One- and two-photon Jaynes–Cummings model with a Stark term: lowest level of a sector

A doublet (σz = ±1, σ₊ = σ₋† = |↑⟩⟨↓|) couples to an untruncated oscillator a. In units of a's quantum,
H = a†a + 0.1σz − 0.25σz a†a + 0.4(a²σ₊ + a†²σ₋) + (aσ₊ + a†σ₋).
Enclose the lowest energy E among the states that H connects to |1,↓⟩ (one quantum).

Bounds are rounded outwards (lower ones down, upper ones up). Gaps, misses and percentage errors come from the printed numbers.

a²σ₊ annihilates |1,↓⟩, and aσ₊ and a†²σ₋ alternately generate |1,↓⟩, |0,↑⟩, |2,↓⟩, |1,↑⟩, |3,↓⟩, …. In this chain d(n) = ⟨n|H|n⟩ and β(n) = ⟨n−1|H|n⟩², counting sites from 0.
|j+1,↓⟩: d(2j) = (j+1) − 0.1 + 0.25(j+1) = 1.25j + 1.15, β(2j) = 0.16j(j+1).
|j,↑⟩: d(2j+1) = j + 0.1 − 0.25j = 0.75j + 0.1, β(2j+1) = j+1.
Thus d = 1.15, 0.1, 2.4, 0.85, 3.65, 1.6, 4.9, 2.35, … and β = 0, 1, 0.32, 2, 0.96, 3, 1.92, 4, ….

For any weight q > 0, a link can lower the energy by at most qψ(n)² + (β/q)ψ(n−1)², by a completed square. So H ≥ diag R, with R(n) = d(n) − q(n) − β(n+1)/q(n+1) and q(0) = 0. The weights q(2j) = 0.64(j+1) and q(2j+1) = 0.5(j+1) give, for n ≥ 1,
R(2j) = 1.25j + 1.15 − 0.64(j+1) − 2 = 0.61j − 1.49,
R(2j+1) = 0.75j + 0.1 − 0.5(j+1) − 0.25(j+1) = −0.65.
So R = −0.85, −0.65, −0.88, −0.65, −0.27, … and E ≥ R(2) = −0.88.

Now keep sites 0 to 8 exact. For the tail, q(2j) = 0.8(j+1) and q(2j+1) = 0.5(j+1) give, for n ≥ 1,
R(2j) = 1.25j + 1.15 − 0.8(j+1) − 2 = 0.45j − 1.65,
R(2j+1) = 0.75j + 0.1 − 0.5(j+1) − 0.2(j+1) = 0.05j − 0.6.
Beyond site 8, R(n) ≥ R(9) = −0.4 ≥ x = −0.681, so there the pivots of H − x, eliminated inwards by p(n) = d(n) − x − β(n+1)/p(n+1), are at least q(n). From q(9) = 2.5, rounding down:
p(8): 6.831 − 5/2.5 → 4.831
p(7): 3.031 − 3.2/4.831 → 2.368
p(6): 5.581 − 4/2.368 → 3.891
p(5): 2.281 − 1.92/3.891 → 1.787
p(4): 4.331 − 3/1.787 → 2.652
p(3): 1.531 − 0.96/2.652 → 1.169
p(2): 3.081 − 2/1.169 → 1.37
p(1): 0.781 − 0.32/1.37 → 0.547
p(0): 1.831 − 1/0.547 → 0.002
All are positive, so E ≥ −0.681. The state ψ = (27, −50, 21, −25, 9, −9, 3, −2, 1) has Σψ² = 4471 and Σdψ² = 838.35 + 250 + 1058.4 + 531.25 + 295.65 + 129.6 + 44.1 + 9.4 + 6.15 = 3162.9, and the links subtract 2(1350√1 + 1050√0.32 + 525√2 + 225√0.96 + 81√3 + 27√1.92 + 6√4 + 2√3.2) ≥ 6200.3, so ⟨H⟩ ≤ (3162.9 − 6200.3)/4471 ≤ −0.679.

The coupling lowers the level by S = d(1) − E ≈ 0.780. Each row is a separate certificate, whose pivots keep more digits than the worked ones.
last site kept | lower (pivots) | upper (chain cut there) | gap/S | time
1 | −1.20 (tail) | −0.50 | 0.90 | 4 ms
3 | −0.75 (tail) | −0.64 | 0.14 | 3 ms
5 | −0.6825 | −0.6743 | 0.011 | 5 ms
8 | −0.68026 | −0.67998 | 3.6e-4 | 4 ms
11 | −0.6801897 | −0.6801843 | 6.9e-6 | 3 ms
14 | −0.680187746 | −0.680187702 | 5.6e-8 | 5 ms
(tail): set by the least R further out.

The bound −0.88 misses by 26% of S, of which 92.3% is ⟨R⟩ − R(2) and 7.7% the dropped squares. Uncertified, ⟨a†a⟩ ≈ 0.604 and ⟨σz⟩ ≈ 0.434.

Second-order perturbation theory about site 1 gives 0.1 − 1/1.05 − 0.32/2.3 ≈ −0.992, which is too low by 40% of S.

With the couplings scaled by λ, new round weights, and the miss and S taken from each row's upper bound:
λ | bound from the least R | E | its miss/S
0.25 | 0.0215 | [0.0348, 0.0349] | 21%
0.5 | −0.1625 | [−0.1349, −0.1348] | 12%
1.5 | −5.63 | [−1.79, −1.78] | 205%